Testing whether energies add for a quadratic-plus-quartic potential in two dimensions

(a) A particle in two dimensions has H = −∇² + V with V = r⁴ + r² (ħ²/2m = 1). E₀ is its lowest energy. The ground state has no node, so work among radial states. Here ∇²ψ = ψ″ + ψ′/r, with weight r. Let e₁ and e₂ be the corresponding energies with V replaced by V₁ = r² and by V₂ = r⁴. Prove or refute the claim E₀ ≥ e₁ + e₂.
(b) A particle in two dimensions has H = −∇² + V with V = r⁴ + r² (ħ²/2m = 1). E₀ is its lowest energy with angular momentum ℓ = 2. Writing ψ = r²e^(2iθ)f(r) makes f a radial function in 6 dimensions, with ∇²f = f″ + 5f′/r and weight r⁵. Let e₁ and e₂ be the corresponding energies with V replaced by V₁ = r² and by V₂ = r⁴. Prove or refute the claim E₀ ≥ e₁ + e₂.

Bounds are rounded outwards (lower ones down, upper ones up). Percentages and bounds on e₁ + e₂ come from the rounded numbers as printed.

(a) Adding the two Hamiltonians counts the kinetic energy twice, so the claim is not automatic. For real W(r), integrating ‖ψ′ + Wψ‖² by parts gives H = A†A + U, with A = d/dr + W and U = V + div W − W², where div W = W′ + W/r (it is enough to treat ψ that vanish near r = 0). As A†A ≥ 0, H ≥ inf U, and a number lies under U if the difference can be written with no negative term.

For V₁. With W = ar, U = (1 − a²)r² + 2a, and inf U is largest near a = 1.00. For W = r,
  div W = 2 and W² = r²
  U = 2
so e₁ ≥ 2.

For V₂. With W = ar, U = r⁴ − a²r² + 2a, and inf U is largest near a = 1.26. For W = 4r/3,
  div W = 8/3 and W² = 16r²/9
  U = r⁴ − 16r²/9 + 8/3
  U − 15/8 = r⁴ − 16r²/9 + 19/24 = (r² − 8/9)² + 1/648 ≥ 0
so e₂ ≥ 15/8 > 1.87.

For V. The state ψ = e^(−ar²/2) has ⟨rⁿ⁺²⟩/⟨rⁿ⟩ = (n + 2)/(2a), and kinetic energy a. So ⟨H⟩ = a + 2/a² + 1/a, which has a minimum near a = 1.80, and a = 2 gives E₀ ≤ 2 + 1/2 + 1/2 = 3.

So E₀ ≤ 3.00 < 3.87 ≤ e₁ + e₂, and the claim is false. Numerically (uncertified) e₁ ≈ 2.000, e₂ ≈ 2.345 and E₀ ≈ 2.952, so the sum is off by 47% of the zero-point energy.

(b) For real W(r), integrating ‖f′ + Wf‖² by parts gives H = A†A + U, with A = d/dr + W and U = V + div W − W², where div W = W′ + 5W/r (it is enough to treat f that vanish near r = 0).

For V₁. With W = ar, U = (1 − a²)r² + 6a, and inf U is largest near a = 1.00. For W = r,
  div W = 6 and W² = r²
  U = 6
so e₁ ≥ 6.

For V₂. With W = ar, U = r⁴ − a²r² + 6a, and inf U is largest near a = 1.82. For W = 2r,
  div W = 12 and W² = 4r²
  U = r⁴ − 4r² + 12
  U − 8 = r⁴ − 4r² + 4 = (r² − 2)² ≥ 0
so e₂ ≥ 8.

For V. The state f = e^(−ar²/2) has ⟨rⁿ⁺²⟩/⟨rⁿ⟩ = (n + 6)/(2a), and kinetic energy 3a. So ⟨H⟩ = 3a + 12/a² + 3/a, which has a minimum near a = 2.17, and a = 2 gives E₀ ≤ 6 + 3 + 3/2 = 21/2 = 10.5.

So E₀ ≤ 10.50 < 14.00 ≤ e₁ + e₂, and the claim is false. Numerically (uncertified) e₁ ≈ 6.000, e₂ ≈ 8.928 and E₀ ≈ 10.391, so the sum is off by 44% of the height above the bottom of the well.